Weighted clusters for the spin-1/2 Heisenberg model in a field on the ruby lattice with the short diagonals of its hexagons, J = (1, 1, 1), h = 0.8

Spins 1/2 sit on the infinite ruby lattice with the short diagonals of its hexagons. Its 2D cell has six sites (A1 to A6), and A2(1,0) is A2 shifted by (1,0) cells. Each cell's 18 bonds form three symmetry classes:
class 1, J₁ = 1: A1–A2(1,0), A1–A4(1,−1), A2–A4(0,−1), A3–A5(0,−1), A3–A6(1,−1), A5–A6(1,0) (making triangles)
class 2, J₂ = 1: A1–A3, A1–A5, A2–A3, A2–A6, A4–A5, A4–A6 (making hexagons)
class 3, J₃ = 1: A1–A2, A1–A4, A2–A4, A3–A5, A3–A6, A5–A6 (short diagonals, making triangles)
H = Σ J Sᵢ·Sⱼ − h Σ Sᶻᵢ counts each bond once, with h = 0.8 and ħ = 1. Bound the ground-state energy per site, e.

Bounds are rounded outwards (lower ones down, upper ones up), and a tiny safety margin can shift even round values. Unless stated otherwise, gaps and percentages come from the printed numbers.

Let c₁, c₂, c₃ be the means of ⟨S·S⟩ over each class and m that of ⟨Sᶻ⟩ over the sites. Then e = c₁ + c₂ + c₃ − 0.8 m. Let each bond take the field (2/15)|J| from each end. One bond splits by its total Sᶻ, with levels −0.75, 0.25, 7/60, 23/60. Term by term, e ≥ −3 × 0.75 = −2.2500.

Any state bounds e from above. These repeat a unit along the given cell vectors, perhaps with commuting or disjoint gates on top, so that interval arithmetic can evaluate them on the infinite lattice.
optimized unit | repeated by | e ≤
six unentangled spins | (1,0) (0,1) | −0.4105
six spins with 18 commuting gates exp(−iθSᶻSᶻ), one a bond, in local axes | (1,0) (0,1) | −0.5412
two 12-site clusters | (2,−4) (1,0) | −0.5380
two 12-site clusters joined by eight 3-site gates | (2,−4) (1,0) | −0.5699

For Anderson's cluster bound, spread one cell's total couplings, 6 for c₁, 6 for c₂, 6 for c₃ and −4.8 for m, over the matching terms in a cluster, to make an operator W. Averaged over its symmetry copies, ⟨W⟩ = 6e in the ground state, so e ≥ λ/6 for its lowest eigenvalue λ. The weights can be tuned, and other terms added with weights that cancel over equivalent places, since neither changes that average. These are five of 38 clusters tried with tuned weights, each the best trade-off of bound and simplicity in its size range, except IV, picked as a weaker contrast:
I, A1 with its six neighbours: A1, A2(1,0), A4(1,−1), A3, A5, A2, A4
II, a square with five of its ten neighbours: A1, A2, A6, A5, A3, A4, A4(0,−1), A1(−1,0), A5(−1,0)
III, a class-3 triangle with its nine neighbours: A1, A2, A4, A3, A5, A6, A1(−1,0), A2(1,0), A2(0,1), A4(0,−1), A1(−1,1), A4(1,−1)
IV, a class-1 triangle with six of its twelve neighbours and three further sites: A1, A2(1,0), A4(1,−1), A3, A5, A3(1,0), A6(1,0), A5(1,−1), A6(1,−1), A3(0,1), A5(0,−1), A6(2,−1)
V, a square with its ten neighbours: A1, A5, A6(1,0), A2(1,0), A3(0,1), A4(1,−1), A3, A4, A3(1,0), A4(1,0), A2, A6, A1(1,0), A5(1,0)

The table has certified lower bounds on e, with the number of free weights in brackets. The gap is from a row's best bound to the best trial state's energy, relative to that energy's magnitude, 0.5699.
cluster | sites | bonds by class | equal weights | tuned weights | added pair terms | added three-site terms | gap | seconds
I | 7 | 3+4+4 | −0.8072 | −0.6825 (7) | −0.6805 (15) | −0.6750 (29) | 18% | 0.5
II | 9 | 4+7+6 | −0.7972 | −0.6790 (22) | −0.6747 (76) | not run | 18% | 3
III | 12 | 9+6+6 | −0.7501 | −0.6556 (4) | −0.6551 (8) | −0.6543 (18) | 15% | 5
IV | 12 | 12+6+3 | −0.9670 | −0.8282 (4) | −0.8272 (10) | −0.8223 (32) | 44% | 5
V | 14 | 6+12+12 | −0.7090 | −0.6481 (9) | −0.6412 (33) | not run | 13% | 15
On V, tuned weights close 44% of the gap from −0.7090 and added pair terms 5.0%. The 9 sites of II beat the 12 of IV by 0.1476.

Number the sites of V from 1 to 14. Each row's terms share its weight evenly.
for | terms | equal weight | mean in a ground state of that W | tuned weight
c₁ | 1–4, 2–3 | 2 | −0.072 | 2.63
c₁ | 1–6, 2–5, 3–5, 4–6 | 4 | −0.297 | 3.37
c₂ | 1–2, 3–4 | 1 | −0.126 | 2.23
c₂ | 1–7, 2–8, 3–10, 4–9 | 2 | −0.227 | 2.81
c₂ | 7–11, 8–12, 9–13, 10–14 | 2 | −0.183 | 0.83
c₂ | 11–12, 13–14 | 1 | −0.373 | 0.13
c₃ | 1–8, 2–7, 3–9, 4–10 | 2 | −0.227 | 2.93
c₃ | 1–11, 2–12, 3–14, 4–13 | 2 | −0.218 | 2.13
c₃ | 7–12, 8–11, 9–14, 10–13 | 2 | −0.183 | 0.94
m | 1, 2, 3, 4 | −48/35 | −0.087 | −2.78
m | 5, 6 | −24/35 | 0.300 | −0.15
m | 7, 8, 9, 10 | −48/35 | 0.218 | −1.1
m | 11, 12, 13, 14 | −48/35 | −0.031 | −0.77
Equal weights let m be −0.087 on site 1 but 0.300 on the equivalent site 5. Tuning gives these two terms the weights −0.70 and −0.075, and both means become 0.054 in a mixture of the tuned W's lowest states. For total Sᶻ = −1, 0, 1, 2, 3, W's lowest levels are −3.8224, −3.8881, −3.8884, −3.8630, −3.8070, and no other sector goes below the least of them. With these rounded weights, interval Cholesky factorization proves W ≥ −3.8884, so e ≥ −0.6481.

That optimum still tells apart operators that the lattice makes equivalent. Added terms equalize the sets (a), (b) and (c) in turn, each the best of up to four tried, using three of the 24 further free weights.
set | added terms | mean just before its turn | weight
(a) | SˣSˣ + SʸSʸ on 1–14, 2–13, 3–11, 4–12 | −0.026 | 0.24
(a) | SˣSˣ + SʸSʸ on 5–11, 5–13, 6–12, 6–14 | −0.141 | −0.24
(b) | Sᶻ₁Sᶻ₁₂, Sᶻ₄Sᶻ₁₄, Sᶻ₂Sᶻ₁₁, Sᶻ₃Sᶻ₁₃ | 0.070 | −0.782
(b) | Sᶻ₇Sᶻ₈, Sᶻ₉Sᶻ₁₀ | 0.113 | 0.782
(c) | SˣSˣ + SʸSʸ on 1–12, 2–11, 3–13, 4–14 | 0.139 | −0.645
(c) | SˣSˣ + SʸSʸ on 7–8, 9–10 | 0.174 | 0.645
The 13 earlier weights are now 2.524, 3.476, 2.28, 2.965, 0.791, −0.036, 2.987, 2.203, 0.81, −2.803, −0.182, −1.127, −0.688. With this rounding, W ≥ −3.8528, so e ≥ −0.6422, a gain of 0.0059. With unrounded weights, the three steps bring 36.3%, 12.3% and 51.4% of the gain. The table's −0.6412 comes from a separate certificate, with all 33 free weights tuned to seven decimals.

The best lower bound is the table's entry for V with added pair terms, whose certificate isn't printed. So −0.6412 ≤ e ≤ −0.5699, which is 0.1594 to 0.2307 below the unentangled state's −0.4105.
uncertified mean | optimum of cluster V | best trial state | difference × coefficient in e
c₁ | −0.1984 | −0.1558 | 0.0426
c₂ | −0.1955 | −0.1766 | 0.0189
c₃ | −0.2030 | −0.1721 | 0.0309
m | 0.0552 | 0.0819 | −0.0214
The last column adds up to 0.0710, which differs from cluster V's gap of 0.0713 owing to rounding.

Retuning cluster III, without added terms, at other values of h gives these bounds, beside its uncertified means:
h | e ≥ | c₁ | c₂ | c₃ | m
0.2 | −0.6384 | −0.21 | −0.22 | −0.22 | 0.002
0.4 | −0.6406 | −0.20 | −0.21 | −0.21 | 0.02
0.6 | −0.6460 | −0.20 | −0.21 | −0.21 | 0.04
1 | −0.6702 | −0.20 | −0.19 | −0.19 | 0.08
1.2 | −0.6891 | −0.20 | −0.18 | −0.18 | 0.10
1.6 | −0.7473 | −0.19 | −0.15 | −0.15 | 0.16
Used as a trial state at another h, the original ground state has energy e + (−m)(h − 0.8), which can't be below that row's bound. Since e ≤ −0.5699, h = 1.6 gives m ≤ (−0.7473 + 0.5699)/(−0.8) ≤ 0.222 and h = 0.2 gives m ≥ (−0.6384 + 0.5699)/0.6 ≥ −0.115.